Bosons at fillings 2/3, 3/2 and 4 of the lowest Landau level, with V₀ = 1, V₂ = 1 and V₆ = 0.3

Spinless bosons on the infinite plane are confined to the lowest Landau level, with ν particles per flux quantum. A pair with relative angular momentum m costs Vₘ, with V₀ = 1, V₂ = 1 and V₆ = 0.3, and all others zero. We bound e, the least energy per particle, in this projected model.

Bounds are rounded outwards: lower ones down, and upper ones (the trial states' energies) up. Gaps and percentages come from the printed numbers.

The guiding centres Rⱼ have a structure factor s = ⟨|Σⱼ exp(ik·Rⱼ)|²⟩/N ≥ 0, averaged over angles and without the mean density's peak. Write x = k² and [f] = ∫s f exp(−x/2) dx. A particle has on average aₘ = 2ν − 2(−1)ᵐ + [Lₘ] ≥ 0 partners of relative angular momentum m, with Laguerre's Lₘ(x). The statistics make aₘ = 0 for odd m. With U = L₀ + L₂ + 0.3L₆ = 23/10 − (19/5)x + (11/4)x² − x³ + (3/16)x⁴ − (3/200)x⁵ + (1/2400)x⁶, e = ½ΣVₘaₘ = 2.3ν − 2.3 + [U]/2. Since s ≥ 0, any W ≤ U has [W] ≤ [U]. A certificate is a W whose moment the constraints bound from below. Interval arithmetic proves each inequality for all x > 0.

ν = 2/3.
W = −0.466L₁ + 0.692L₂ − 0.104L₃ + 0.021L₅ + 0.311L₆ + 0.003L₇ = 0.457 − 2.598x + 5.318x²/2 − 6.431x³/6 + 4.875x⁴/24 − 1.95x⁵/120 + 0.332x⁶/720 − 0.003x⁷/5040 ≤ U

x | 0.5 | 1 | 2 | 2.9 | 4 | 7 | 10 | 13.7
U | 0.9738 | 0.4229 | 0.2467 | 0.4512 | 1.447 | 14.55 | 30.97 | 15.88
W | −0.2990 | −0.3665 | 0.0818 | 0.4509 | 1.251 | 13.27 | 29.95 | 15.82

So [W] = 3.098 − 0.914ν + 0.692a₂ + 0.311a₆, and e ≥ −23/30 + 3733/3000 = 1433/3000.

ν = 3/2.
W = −0.27L₁ + 0.02L₃ − 0.12L₅ + 0.05L₆ = −0.32 + 0.51x − 0.39x²/2 + 0.18x³/6 + 0.15x⁴/24 − 0.18x⁵/120 + 0.05x⁶/720 ≤ U

x | 0.5 | 1 | 2.5 | 4 | 7 | 10 | 15.1
U | 0.974 | 0.423 | 0.324 | 1.447 | 14.55 | 30.97 | 40.57
W | −0.110 | 0.030 | 0.320 | 0.868 | 1.951 | −2.776 | 36.78

So [W] = 0.84 + 0.64ν + 0.05a₆, and e ≥ 1.15 + 0.9 = 2.05.

ν = 4.
W = −0.27L₁ + 0.03L₃ − 0.11L₅ + 0.02L₆ = −0.33 + 0.61x − 0.71x²/2 + 0.67x³/6 − 0.25x⁴/24 − 0.01x⁵/120 + 0.02x⁶/720 ≤ U

x | 0.5 | 1 | 2 | 2.7 | 4 | 7 | 10 | 14.8
U | 0.9738 | 0.4229 | 0.2467 | 0.3781 | 1.447 | 14.55 | 30.97 | 30.21
W | −0.1004 | 0.0262 | 0.1958 | 0.3722 | 0.9384 | 1.704 | −2.786 | 25.91

So [W] = 0.74 + 0.66ν + 0.02a₆, and e ≥ 6.9 + 1.69 = 8.59.

From above, a condensate with one vortex in each cell of area 2π has e = νΣU(G²) exp(−G²/2), over all reciprocal vectors. The triangular lattice's first shells, of six each, have G² = 4π/√3 times 1, 3 and 4, where U = 16.34, 4020 and 50900. The table sums all shells, unrounded, and its rectangular lattice is the best of 93 shapes tried. Laughlin's 1/p state has aₘ = 0 for m < p, so its energy is at most the largest that the constraints then allow.

State | ν = 2/3 | ν = 3/2 | ν = 4
triangular vortex lattice | 3.68 | 8.27 | 22.05
square vortex lattice | 3.00 | 6.74 | 17.98
rectangular vortex lattice, sides 1 : √3.75 | 2.05 | 4.62 | 12.30
domains of Laughlin's 1/2 and a vortex lattice | 2.56 (lattice at ν = 3/4) | 5.25 (lattice at ν = 7/4) | –

Optimized lower bounds follow, first from the pair constraints up to a given m, and last with one group of them left out.

Constraints | ν = 2/3 | ν = 3/2 | ν = 4 | Time
m ≤ 6 | 0.46 | 2.09 | 8.71 | 0.03 s
m ≤ 7 | 0.48 | 2.09 | 8.71 | 0.03 s
m ≤ 11 | 0.55 | 3.01 | 10.44 | 0.05 s
m ≤ 15 | 0.57 | 3.03 | 10.48 | 0.07 s
m ≤ 19 | 0.60 | 3.06 | 10.52 | 0.08 s
m ≤ 19 without the statistics' zeros | 0 | 1.14 | 6.89 | –
m ≤ 19 without aₘ ≥ 0 | 0.32 | 2.78 | 10.16 | –

With gaps relative to the best trial energy:
At ν = 2/3, 0.60 ≤ e ≤ 2.05 (71%).
At ν = 3/2, 3.06 ≤ e ≤ 4.62 (34%).
At ν = 4, 10.52 ≤ e ≤ 12.30 (14%).

The first amplitudes at the relaxations' optima are uncertified, and 0 means under 0.0005.

m | 0 | 2 | 4 | 6
ν = 2/3: aₘ with pair constraints | 1.21 | 0 | 7.46 | 0
in the best trial state | 1.87 | 1.98 | 5.00 | 0.82
ν = 3/2: aₘ with pair constraints | 4.37 | 1.76 | 11.87 | 0
in the best trial state | 4.21 | 4.46 | 11.25 | 1.84
ν = 4: aₘ with pair constraints | 11.12 | 9.92 | 31.02 | 0
in the best trial state | 11.23 | 11.89 | 30.00 | 4.90